A parabolic quantum dot with Rashba coupling in a magnetic field

An electron in the continuum plane has H = ½π² + 18r² + 2(σ_xπ_y − σ_yπ_x) + ½σ_z, with π = p + 1.75(−y, x) for a field B = 3.5, Pauli matrices σ and ħ = m = e = 1. Enclose E, the lowest level with J = L_z + σ_z/2 = −5/2.

Bounds, including intermediate ones, are rounded outwards (lower ones down, upper ones up). Relative gaps and percentages come from the printed numbers.

The Fock–Darwin frequencies are Ω = √(36 + 3.0625) = 6.25 and Ω ± B/2 = 8 and 4.5. With n₊ and n₋ circular quanta, L_z = n₊ − n₋ and the energy is 6.25 + 8n₊ + 4.5n₋ + ½σ_z. The coupling raises n₊ while turning ↑ to ↓, with the squared element (2·8)²(n₊ + 1)/6.25 = 40.96(n₊ + 1), and raises n₋ while turning ↓ to ↑, with 12.96(n₋ + 1). The sector is a chain with energies aᵢ and bonds bᵢ from i to i + 1:
i | n₊, n₋, spin | aᵢ | bᵢ²
0 | 0, 2, ↓ | 14.75 | 38.88
1 | 0, 3, ↑ | 20.25 | 40.96
2 | 1, 3, ↓ | 27.25 | 51.84
3 | 1, 4, ↑ | 32.75 | 81.92
4 | 2, 4, ↓ | 39.75 | 64.8
5 | 2, 5, ↑ | 45.25 | 122.88
6 | 3, 5, ↓ | 52.25 | 77.76
7 | 3, 6, ↑ | 57.75 | 163.84

Read as a gauge field, the coupling costs 4, and the diamagnetic inequality gives H ≥ 6 − 4 − 0.5 = 1.5. Completing a square on each mode instead leaves 6.25 + 0.5 − 5.12 for ↑ and 6.25 − 0.5 − 2.88 for ↓, so H ≥ 1.63.

Cutting the chain gives upper bounds. For lower bounds, Cauchy–Schwarz trades each bond b of the tail for shifts −w and −b²/w of its two sites. If the tail then stays above ε, there are at most as many levels below ε as negative pivots dᵢ = aᵢ − ε − bᵢ²/dᵢ₊₁.

Keep 3 sites, with w alternating between 2.7 and 3.3 from b₂ on. Site 3 becomes 32.75 − 3.3 − 51.84/2.7 ≥ 10.25, and site 4 becomes 39.75 − 2.7 − 81.92/3.3 ≥ 12.22. Every two sites these rise by 7.7 and 0.088. At ε = 9.73:
  d₂ = 17.52 − 2.7 ≈ 14.82
  d₁ = 10.52 − 40.96/14.82 ≈ 7.7562
  d₀ = 5.02 − 38.88/7.7562 ≈ 0.0072
With no negative pivots, E ≥ 9.73. The plain cut at ε = 9.90 has
  d₂ = 17.35
  d₁ = 10.35 − 40.96/17.35 ≈ 7.989
  d₀ = 4.85 − 38.88/7.989 ≈ −0.017
With one negative pivot, E ≤ 9.90.

Keep 6 sites, with w alternating between 3.3 and 1.8 from b₅ on. Site 6 becomes 52.25 − 1.8 − 122.88/3.3 ≥ 13.21363, and site 7 becomes 57.75 − 3.3 − 77.76/1.8 ≥ 11.25000. Every two sites these rise by 0.088 and 5.3. At ε = 9.74211:
  d₅ = 35.50789 − 3.3 ≈ 32.2079
  d₄ = 30.00789 − 64.8/32.2079 ≈ 27.99596
  d₃ = 23.00789 − 81.92/27.99596 ≈ 20.081754
  d₂ = 17.50789 − 51.84/20.081754 ≈ 14.926442
  d₁ = 10.50789 − 40.96/14.926442 ≈ 7.7637665
  d₀ = 5.00789 − 38.88/7.7637665 ≈ 0.000011
With no negative pivots, E ≥ 9.74211. The plain cut at ε = 9.74229 has
  d₅ = 35.50771
  d₄ = 30.00771 − 64.8/35.5077 ≈ 28.18275
  d₃ = 23.00771 − 81.92/28.18275 ≈ 20.10097
  d₂ = 17.50771 − 51.84/20.10097 ≈ 14.92873
  d₁ = 10.50771 − 40.96/14.92873 ≈ 7.764007
  d₀ = 5.00771 − 38.88/7.764007 ≈ −0.000013
With one negative pivot, E ≤ 9.74229.

In exact arithmetic, with gaps relative to the oscillator energy 6.25:
sites | first w | lower | upper | relative gap | seconds
1 | 5.3 | 9.4 | 14.8 | 0.86 | 0.03
2 | 3.3 | 9.5 | 10.7 | 0.19 | 0.04
3 | 2.7 | 9.73 | 9.90 | 0.027 | 0.04
4 | 3.3 | 9.738 | 9.764 | 0.0042 | 0.04
5 | 2.1 | 9.7420 | 9.7438 | 2.9e-4 | 0.04
6 | 3.3 | 9.74211 | 9.74229 | 2.9e-5 | 0.04
8 | 3.3 | 9.74213225 | 9.74213274 | 7.8e-8 | 0.04

The eigenstate's weights on sites 0 to 5 are about 0.56163, 0.36226, 0.06660, 0.00856, 8.9e-4 and 5.5e-5 (uncertified). They give ⟨σ_z⟩ ≈ −0.258. Second-order perturbation theory from site 0 gives 14.75 − 38.88/5.5 ≈ 7.681, which is below the best lower bound by 33% of 6.25.

The lowest level at six values of J:
J | without the coupling | lower | upper
3/2 | 14.75 | 8.24248 | 8.24249
1/2 | 6.75 | 2.68124 | 2.68125
−1/2 | 5.75 | 3.18375 | 3.18376
−3/2 | 10.25 | 6.31494 | 6.31495
−5/2 | 14.75 | 9.74213 | 9.74214
−7/2 | 19.25 | 13.32758 | 13.32759
Of these, J = 1/2 is the lowest. Any other J has n₊ ≥ 2 or n₋ ≥ 4, so its quanta carry at least 16. Completing squares with a share 0.55 of that energy absorbs the coupling, and leaves at least 6.25 + 0.45·16 + min(0.5 − 5.12/0.55, −0.5 − 2.88/0.55) ≥ 4.640, so J = 1/2 is the ground state.